H in a harmonic wire: a lower bound from the local energy, built term by term

An electron moves at distance r from a charge 1 fixed at the origin, and at distance ρ from the z axis. A harmonic trap centred on the origin has frequency 0 along z and 10 across. E is the ground-state energy. In atomic units
  H = −∇²/2 + V, with V = 50ρ² − 1/r.
A large variational calculation gives E ≈ 7.78460 (computed), and the continuum starts at 10. The task is to prove a lower bound without a basis set.

The configurations are 0 ≤ ρ ≤ r. The lowest state is unique and has no nodes, so it is a function of r and ρ. With Δ = ∇²,
  |∇r|² = 1, |∇ρ|² = 1, ∇r·∇ρ = ρ/r, Δr = 2/r, Δρ = 1/ρ.

The local energy of φ = exp(−S) is
  W = Hφ/φ = V + ΔS/2 − |∇S|²/2.
For any state ψ of this form, integration by parts gives ⟨ψ|H − W|ψ⟩ = ∫|∇ψ − ψ∇φ/φ|²/2 ≥ 0, so E ≥ inf W (Barta's inequality). Here S must be finite inside the region. It may have cusps, but no kink across a surface, which would add a delta function to W. W is concave in the coefficients of S, so optimizing them is a convex problem with one constraint for each configuration, and only a few constraints are active. Adding a multiple of f to S changes W at the rate Δf/2 − ∇S·∇f. It can raise the best bound by at most its coefficient times the sum of these rates, weighted by the active constraints' Lagrange multipliers. Limits are for ε → 0⁺. Where W diverges, the constraint is that its leading coefficient is not negative, and the rates are those of that coefficient. The rates use the printed coefficients. Multipliers and optimized values are only computed. The multipliers add up to 1, apart from those where W diverges, and negligible ones are left out. “Proved” means that W ≥ the bound, with its denominators cleared, was verified rigorously for all configurations by Bernstein subdivision. Proved bounds are rounded down, and the gaps and their percentages come from the bounds and E as printed.

Start with S = αr, for which
  W = (α − 1)/r − α²/2 + 50ρ².
With α = 1, E ≥ −0.5 is proved, which leaves a gap of 8.3 to the computed E.
At the optimum, the active constraints are:
  (1) r = 1/ε, ρ = 0 (far away, along the axis): W → −α²/2, multiplier 0.5
  (2) r = 0.5, ρ = 0 (along the axis): W = −α²/2 + 2α − 2, multiplier 0.5
Constraint (2) lies on ρ = 0, where
  W = (α − 1)/r − α²/2.

Each new term comes from a scan of simple ones, with constants sized from the variational wave function. Every candidate in turn is added, with all the coefficients roughly optimized, and one is picked by how much of the gap it closes, with a penalty for a long Δf. The other candidates shown are sampled afterwards, favouring those that gain, but leaving out any that beat it or nearly tie. Pairs of the candidates shown are tried too, though some may be skipped. A pair is kept only if it looks clearly better than those tried that include the term picked and have no tiny coefficient. The search also tries dropping a term that it added earlier, or changing any constant in it. These tries are reported only when they are adopted.

Round 1. About 70 candidates are tried for a term βf, including these:
  f = ρ², Δf = 4.
  f = ρ²/(0.3 + ρ²), Δf = 4/(0.3 + ρ²) − 12ρ²/(0.3 + ρ²)² + 8ρ⁴/(0.3 + ρ²)³.
  f = ρ⁶/r⁵, Δf = 36ρ⁴/r⁵ − 40ρ⁶/r⁷.
  f = ρ⁴/(0.1 + r²), Δf = 16ρ²/(0.1 + r²) − 22ρ⁴/(0.1 + r²)² + 8r²ρ⁴/(0.1 + r²)³.
  f = r²ρ²/(0.1 + r²), Δf = 4r²/(0.1 + r²) + 14ρ²/(0.1 + r²) − 22r²ρ²/(0.1 + r²)² + 8r⁴ρ²/(0.1 + r²)³.
With all the coefficients optimized again:
  f | rates at (1), (2) | weighted sum | best β | bound
  ρ² | 2, 2 | 2 | 4.0 | 6.7
  ρ²/(0.3 + ρ²) | 6.7, 6.7 | 6.7 | 1.1 | 4.5
  ρ⁶/r⁵ | 0, 0 | 0 | no gain (meaning under about 1% of what is left to gain)
  ρ⁴/(0.1 + r²) | 0, 0 | 0 | no gain
  r²ρ²/(0.1 + r²) | 2, 1.4 | 1.7 | 4.0 | 5.4
Keep ρ², so that S = αr + βρ².
With β = 4 and α = 1.1, E ≥ 6.69 is proved, which leaves a gap of 1.1.
At the optimum, the active constraint is:
  (1) r = 0.29, ρ = 0.29 (perpendicular to the axis): multiplier 1
Constraint (1) lies on r = ρ, where
  W = (α − 1)/ρ + 2β + 50ρ² − (α + 2βρ)²/2.

Round 2. About 60 candidates are tried for a term γf, including these:
  f = ρ²/r, Δf = 4/r − 4ρ²/r³.
  f = ρ⁴/(0.3 + r²), Δf = 16ρ²/(0.3 + r²) − 22ρ⁴/(0.3 + r²)² + 8r²ρ⁴/(0.3 + r²)³.
  f = rρ²/(1 + r²), Δf = 4r/(1 + r²) + 6ρ²/(r(1 + r²)) − 18rρ²/(1 + r²)² + 8r³ρ²/(1 + r²)³.
  f = ρ⁴/(r³(2 + r)), Δf = 16ρ²/(r³(2 + r)) − 18ρ⁴/(r⁵(2 + r)) − 4ρ⁴/(r⁴(2 + r)²) + 2ρ⁴/(r³(2 + r)³).
  f = ln(0.5 + r² − ρ²), Δf = 2/(0.5 + r² − ρ²) − 4r²/(0.5 + r² − ρ²)² + 4ρ²/(0.5 + r² − ρ²)².
With all the coefficients optimized again:
  f | rate at (1) | best γ | bound
  ρ²/r | −3.4 | −0.19 | 7.19
  ρ⁴/(0.3 + r²) | 0.49 | 0.68 | 7.02
  rρ²/(1 + r²) | 0.40 | 1.0 | 7.11
  ρ⁴/(r³(2 + r)) | −3.2 | −0.18 | 7.05
  ln(0.5 + r² − ρ²) | 2 | 0.43 | 7.45
Keep ln(0.5 + r² − ρ²), so that S = αr + βρ² + γ ln(0.5 + r² − ρ²).
With γ = 0.43, β = 4.394 and α = 1, E ≥ 7.44 is proved, which leaves a gap of 0.34.
At the optimum, the active constraints are:
  (1) r = 0.384, ρ = 0.384 (perpendicular to the axis): multiplier 0.47
  (2) r = 0.9, ρ = 0 (along the axis): multiplier 0.41
  (3) r = 0.49, ρ = 0.4 (at 55° to the axis): multiplier 0.12
  (4) r = ε, ρ = 0 (at the origin, along the axis): εW → α − 1, multiplier 1.3

Round 3. About 60 candidates are tried for a term δf, including these:
  f = ρ²/(0.5 + r), Δf = 4/(0.5 + r) − 6ρ²/(r(0.5 + r)²) + 2ρ²/(0.5 + r)³.
  f = ρ²/(0.1 + ρ), Δf = 4/(0.1 + ρ) − 5ρ/(0.1 + ρ)² + 2ρ²/(0.1 + ρ)³.
  f = ρ²/(0.3 + ρ), Δf = 4/(0.3 + ρ) − 5ρ/(0.3 + ρ)² + 2ρ²/(0.3 + ρ)³.
  f = ρ²/r.
With all the coefficients optimized again:
  f | rates at (1), (2), (3), (4) | weighted sum | best δ | bound
  ρ²/(0.5 + r) | −2.0, 1.4, −1.6, 0 | −0.56 | −0.58 | 7.69
  ρ²/(0.1 + ρ) | −2.9, 20, −2.9, 0 | 6.5 | 0.0089 | 7.46
  ρ²/(0.3 + ρ) | −2.2, 6.7, −2.3, 0 | 1.4 | 0.018 | 7.46
  ρ²/r | −4.4, 2.2, −3.0, 2 | 1.1 | no gain
Keep ρ²/(0.5 + r), so that S = αr + βρ² + γ ln(0.5 + r² − ρ²) + δρ²/(0.5 + r).
With δ = −0.6, γ = 0.28, β = 4.85 and α = 1.01, E ≥ 7.687 is proved, which leaves a gap of 0.098.
At the optimum, the active constraints are:
  (1) r = 0.52, ρ = 0 (along the axis): multiplier 0.47
  (2) r = 0.477, ρ = 0.445 (at 69° to the axis): multiplier 0.47
  (3) r = 0.06, ρ = 0 (along the axis): multiplier 0.06

Round 4. About 60 candidates are tried for a term ηf, including these:
  f = r/(0.03 + ρ²), Δf = 2/(r(0.03 + ρ²)) − 4r/(0.03 + ρ²)² − 4ρ²/(r(0.03 + ρ²)²) + 8rρ²/(0.03 + ρ²)³. It makes ε²W → −390625η²/4802 at r = 1/ε + 0.5, ρ = 0.5, so η = 0.
  f = r²/(0.5 + r), Δf = 6/(0.5 + r) − 6r/(0.5 + r)² + 2r²/(0.5 + r)³.
  f = rρ²/(0.3 + r²), Δf = 4r/(0.3 + r²) + 6ρ²/(r(0.3 + r²)) − 18rρ²/(0.3 + r²)² + 8r³ρ²/(0.3 + r²)³.
  f = r²/(1 + r²), Δf = −2(r² − 3)/(1 + r²)³.
  f = r²ρ²/(1 + r²), Δf = 4r²/(1 + r²) + 14ρ²/(1 + r²) − 22r²ρ²/(1 + r²)² + 8r⁴ρ²/(1 + r²)³.
  f = r²/(0.2 + r), Δf = 6/(0.2 + r) − 6r/(0.2 + r)² + 2r²/(0.2 + r)³.
With all the coefficients optimized again:
  f | rates at (1), (2), (3) | weighted sum | best η | bound
  r²/(0.5 + r) | 0.64, −1.7, 4.6 | −0.22 | −0.10 | 7.698
  rρ²/(0.3 + r²) | 1.8, −2.4, 0.40 | −0.26 | −0.058 | 7.700
  r²/(1 + r²) | 0.44, −1.5, 2.8 | −0.33 | −0.16 | 7.713
  r²ρ²/(1 + r²) | 0.43, −0.19, 0.0072 | 0.11 | 0.14 | 7.700
  r²/(0.2 + r) | 0.60, −2.3, 8.6 | −0.28 | −0.094 | 7.697
Keep r²/(1 + r²), so that S = αr + βρ² + γ ln(0.5 + r² − ρ²) + δρ²/(0.5 + r) + ηr²/(1 + r²).
With η = −0.16, δ = −0.5, γ = 0.37, β = 4.87 and α = 1.0096, E ≥ 7.71 is proved, which leaves a gap of 0.075.
At the optimum, the active constraints are:
  (1) r = 0.58, ρ = 0.45 (at 51° to the axis): multiplier 0.42
  (2) r = 0.47, ρ = 0 (along the axis): multiplier 0.32
  (3) r = 0.175, ρ = 0.175 (perpendicular to the axis): multiplier 0.26

Round 5. About 55 candidates are tried for a term ζf, including these:
  f = ρ²/(1 + r²), Δf = 4/(1 + r²) − 14ρ²/(1 + r²)² + 8r²ρ²/(1 + r²)³.
  f = ρ²/(0.3 + ρ²).
  f = ρ⁶/r⁵.
  f = r²/(0.1 + r²), Δf = 6/(0.1 + r²) − 14r²/(0.1 + r²)² + 8r⁴/(0.1 + r²)³.
  f = ρ⁴/(0.3 + r²).
  f = ln(0.2 + r² − ρ²), Δf = 2/(0.2 + r² − ρ²) − 4r²/(0.2 + r² − ρ²)² + 4ρ²/(0.2 + r² − ρ²)².
  f = r²/(2 + r), Δf = 6/(2 + r) − 6r/(2 + r)² + 2r²/(2 + r)³.
With all the coefficients optimized again:
  f | rates at (1), (2), (3) | weighted sum | best ζ | bound
  ρ²/(1 + r²) | −1.80, 1.64, 0.940 | 0.013 | no gain
  ρ²/(0.3 + ρ²) | −4.6, 6.7, 2.1 | 0.76 | 0.0053 | 7.715
  ρ⁶/r⁵ | 0.47, 0, −14 | −3.4 | −0.00068 | 7.715
  r²/(0.1 + r²) | −2.7, −1.0, 7.1 | 0.39 | 0.0024 | 7.714
  ρ⁴/(0.3 + r²) | −0.56, 0, 0.50 | −0.11 | −0.015 | 7.713
  ln(0.2 + r² − ρ²) | −1.7, −3.2, 5 | −0.44 | −0.025 | 7.718
  r²/(2 + r) | −0.81, 0.52, 0.90 | 0.060 | 0.72 | 7.747
Keep r²/(2 + r), so that S = αr + βρ² + γ ln(0.5 + r² − ρ²) + δρ²/(0.5 + r) + ηr²/(1 + r²) + ζr²/(2 + r).
With ζ = 0.72, η = −0.25, δ = −0.55, γ = 0.269, β = 4.7196 and α = 1.0034, E ≥ 7.746 is proved, which leaves a gap of 0.039.

In all, S = 1.0034r + 4.7196ρ² + 0.269 ln(0.5 + r² − ρ²) − 0.55ρ²/(0.5 + r) − 0.25r²/(1 + r²) + 0.72r²/(2 + r)
gives E ≥ 7.746. The gap is 0.47% of the first one, and 1.7% of the binding energy. Optimized, all the terms give 7.747, and leaving out one that was added earlier would give:
  without ρ²: 0.0
  without ln(0.5 + r² − ρ²): 7.58
  without ρ²/(0.5 + r): 7.628
  without r²/(1 + r²): 7.689